Choosing moments to bound the energy of a C₁₀H₁₀ dianion with one square in the Hubbard model

The neutral parent is C₁₀H₁₀, with the SMILES [CH2]C(=C)C(=C)C1=C([CH2])C=C1. Its 10 carbons, numbered in that order, have one π orbital each, and the 10 bonds are 1–2–3, 4–5, 6–7–8, 9–10, 2–4, 4–6, 6–10 and 7–9. The Hamiltonian is H = −t Σ hᵢⱼ + U Σ nᵢ↑nᵢ↓, where hᵢⱼ = Σσ (c†ᵢσ cⱼσ + h.c.) hops along a bond. Here t = 1 and U = 2, so energies are in units of t.

E₀ is the lowest energy of this finite lattice model with 12 π electrons. Which of 11 families of constraints raise a lower bound on it most?

Bounds are rounded outwards (lower ones down, upper ones up), and in the table of candidates, shares between 1.5% and 2% are rounded down. Unless stated otherwise, gaps and percentages come from the printed numbers.

The Hückel levels are ±2.357, ±1.791, ±0.913, ±0.636 and 0 (twice), so 12 free electrons close a shell below a gap of 0.636, at a total of −11.39. With the interaction, the best determinant found, which breaks spin symmetry with |n↑ − n↓| up to 0.41, gives E₀ ≤ −4.0408, and a Lanczos vector of spin 0 over 44,100 determinants gives E₀ ≤ −4.7125. Their difference, 0.6717, serves as the correlation energy.

A ground state makes the matrix ⟨A†B⟩ positive semidefinite for A, B in any list of operators, and has ⟨A†(Σnᵢ − 12)⟩ = 0, so the least ⟨H⟩ under these conditions is a lower bound. The first list has 1, cᵢσ, nᵢ, nᵢ↑nᵢ↓, cᵢ↑cᵢ↓, the spins Sᵢ and their adjoints. Averaging over spin rotations and the symmetry (1↔3) leaves 276 unknown moments, and the bound is −7.3930. No state has the optimal moments found. They make atom 2 empty, single and double with probabilities p₀ = 0.000, p₁ = 1.000 and p₂ = 0.000, for which Cauchy–Schwarz limits √(⟨h₁₂⟩² + ⟨h₂₃⟩² + ⟨h₂₄⟩²) to √(8p₁)(√p₀ + √p₂) = 0.00, yet they have √(1.326² + 1.326² + 0.691²) = 2.00.

At atom 2 the equations of motion are
  [c₂↑, H] = −c₁↑ − c₃↑ − c₄↑ + 2n₂↓c₂↑,
  [n₂↓c₂↑, H] = 2n₂↓c₂↑ − (n₂↓c₁↑ − S⁻₂c₁↓ + c†₁↓c₂↑c₂↓) − (n₂↓c₃↑ − S⁻₂c₃↓ + c†₃↓c₂↑c₂↓) − (n₂↓c₄↑ − S⁻₂c₄↓ + c†₄↓c₂↑c₂↓).
They suggest some of these 11 candidates, each taken together with adjoints, spin-rotated images and i ↔ j:
- Hubbard operators: nᵢ↓cᵢ↑ on the 10 atoms
- hops: Σσ c†ᵢσ cⱼσ on the 10 bonds
- triplet pairs: cᵢ↑cⱼ↑ on the 10 bonds
- spin-dressed electrons: Sᶻᵢcⱼ↑ + S⁻ᵢcⱼ↓ on the 10 bonds
- pair-dressed holes: c†ⱼ↓cᵢ↑cᵢ↓ on the 10 bonds
- electron triples: cᵢ↑cᵢ↓cⱼ↑ on the 10 bonds
- exchange operators: Sᵢ·Sⱼ on the 10 bonds
- distant hops: c†ᵢσ cₖσ′ on the 12 pairs i, k two bonds apart
- distant pairs: cᵢσ cₖσ′ on the 12 pairs i, k two bonds apart
- two-site density matrices: ρ ⪰ 0 on the 10 bonds
- three-site density matrices: ρ ⪰ 0 on the 14 connected triples

Each round tries every candidate left. The table gives the share of the remaining gap that it closes, and the best is kept. A row ends when its family is kept. We stop after six rounds. Figures for sets whose bounds aren't printed use unrounded values.

candidate | round 1 | round 2 | round 3 | round 4 | round 5 | round 6
Hubbard operators | 81%
hops | 24% | 0% | 5% | 3% | 3%
triplet pairs | 0% | 0% | 0% | 1% | 0.4% | 0.3%
spin-dressed electrons | 0% | 61%
pair-dressed holes | 53% | 13% | 17% | 29%
electron triples | 0% | 0% | 0% | 1.8% | 1.9% | 2%
exchange operators | 0% | 0% | 0% | 0% | 0% | 0.3%
distant hops | 0% | 0% | 4% | 0% | 0% | 3%
distant pairs | 0% | 0% | 4% | 0% | 0% | 0.1%
two-site density matrices | 43% | 13% | 9% | 0% | 0% | 0%
three-site density matrices | 66% | 47% | 32%

round | added | moments | largest block | seconds for the kept set | E₀ ≥ | gap/correlation energy
1 | Hubbard operators | 386 | 18 | 0.07 | −5.2295 | 77%
2 | spin-dressed electrons | 777 | 36 | 0.2 | −4.9149 | 30%
3 | three-site density matrices | 1496 | 36 | 1.6 | −4.8495 | 20%
4 | pair-dressed holes | 1936 | 54 | 2.6 | −4.8096 | 14%
5 | hops | 2062 | 54 | 3.5 | −4.8067 | 14%
6 | distant hops | 2516 | 57 | 4.8 | −4.8042 | 14%

The spin-dressed electrons work together with the Hubbard operators: they raise the bound by under 0.001 in round 1, but by 0.3146 in round 2. Once the Hubbard operators are in, the gain from three-site density matrices falls from 1.764 to 0.243. Leaving one family out of the final set multiplies its gap by 2.1 (Hubbard operators), 2.1 (spin-dressed electrons), 1.52 (three-site density matrices), 1.41 (pair-dressed holes), 1.06 (hops) and 1.03 (distant hops).

Here are some uncertified moments of the optima found, beside the symmetry-averaged trial state's. Spin correlations are left out where the energy needn't fix them yet.

moment | round 1 | round 2 | round 6 | trial state
⟨n₁⟩ | 1.249 | 1.298 | 1.370 | 1.411
⟨n₂⟩ | 1.153 | 1.145 | 1.147 | 1.151
⟨n₄⟩ | 1.154 | 1.114 | 1.110 | 1.099
⟨n₅⟩ | 1.189 | 1.227 | 1.237 | 1.259
⟨n₆⟩ | 1.195 | 1.270 | 1.272 | 1.310
⟨n₁↑n₁↓⟩ | 0.281 | 0.335 | 0.401 | 0.441
⟨n₂↑n₂↓⟩ | 0.284 | 0.281 | 0.286 | 0.289
⟨n₄↑n₄↓⟩ | 0.272 | 0.254 | 0.255 | 0.250
⟨n₅↑n₅↓⟩ | 0.229 | 0.280 | 0.292 | 0.319
⟨n₆↑n₆↓⟩ | 0.256 | 0.342 | 0.349 | 0.390
⟨h₁₂⟩ | 1.246 | 1.232 | 1.227 | 1.244
⟨h₂₄⟩ | 0.700 | 0.721 | 0.719 | 0.675
⟨h₄₅⟩ | 1.351 | 1.356 | 1.356 | 1.398
⟨h₄₆⟩ | 0.980 | 1.008 | 1.008 | 1.000
⟨h₆₇⟩ | 0.704 | 0.689 | 0.674 | 0.660
⟨S₁·S₂⟩ | – | −0.210 | −0.188 | −0.189
⟨S₂·S₄⟩ | – | −0.078 | −0.066 | −0.056
⟨S₄·S₅⟩ | – | −0.273 | −0.273 | −0.284
⟨S₄·S₆⟩ | – | −0.129 | −0.124 | −0.118

The mean occupations per one-electron orbital, each rounded on its own, are:

level | round 1 | round 2 | round 6 | trial state
−2.357 | 1.996 | 1.983 | 1.977 | 1.972
−1.791 | 1.990 | 1.972 | 1.968 | 1.967
−0.913 | 1.984 | 1.948 | 1.948 | 1.948
−0.636 | 1.933 | 1.901 | 1.893 | 1.885
0.000 | 1.562 | 1.747 | 1.833 | 1.932
0.636 | 0.630 | 0.450 | 0.293 | 0.133
0.913 | 0.252 | 0.157 | 0.149 | 0.124
1.791 | 0.062 | 0.060 | 0.065 | 0.066
2.357 | 0.030 | 0.036 | 0.041 | 0.042

With the multipliers checked in interval arithmetic, the families kept give −4.8042 ≤ E₀ ≤ −4.7125. For other values of U, here is the bracket with the first list and Hubbard operators, and the share of it that one more family closes.

U | 1 | 4 | 8 | 16
E₀ ≤ | −7.877 | 0.824 | 10.236 | 27.121
E₀ ≥ | −8.039 | −0.362 | 8.399 | 24.920
hops | 0% | 0% | 0% | 0%
triplet pairs | 0% | 0% | 0% | 0%
spin-dressed electrons | 68% | 56% | 57% | 58%
pair-dressed holes | 19% | 12% | 8% | 5%
electron triples | 0% | 0% | 0% | 0%
exchange operators | 0% | 0% | 0% | 0%
distant hops | 0% | 0.1% | 0% | 0.1%
distant pairs | 0% | 0% | 0% | 0%
two-site density matrices | 11% | 21% | 34% | 49%
three-site density matrices | 40% | 49% | 54% | 62%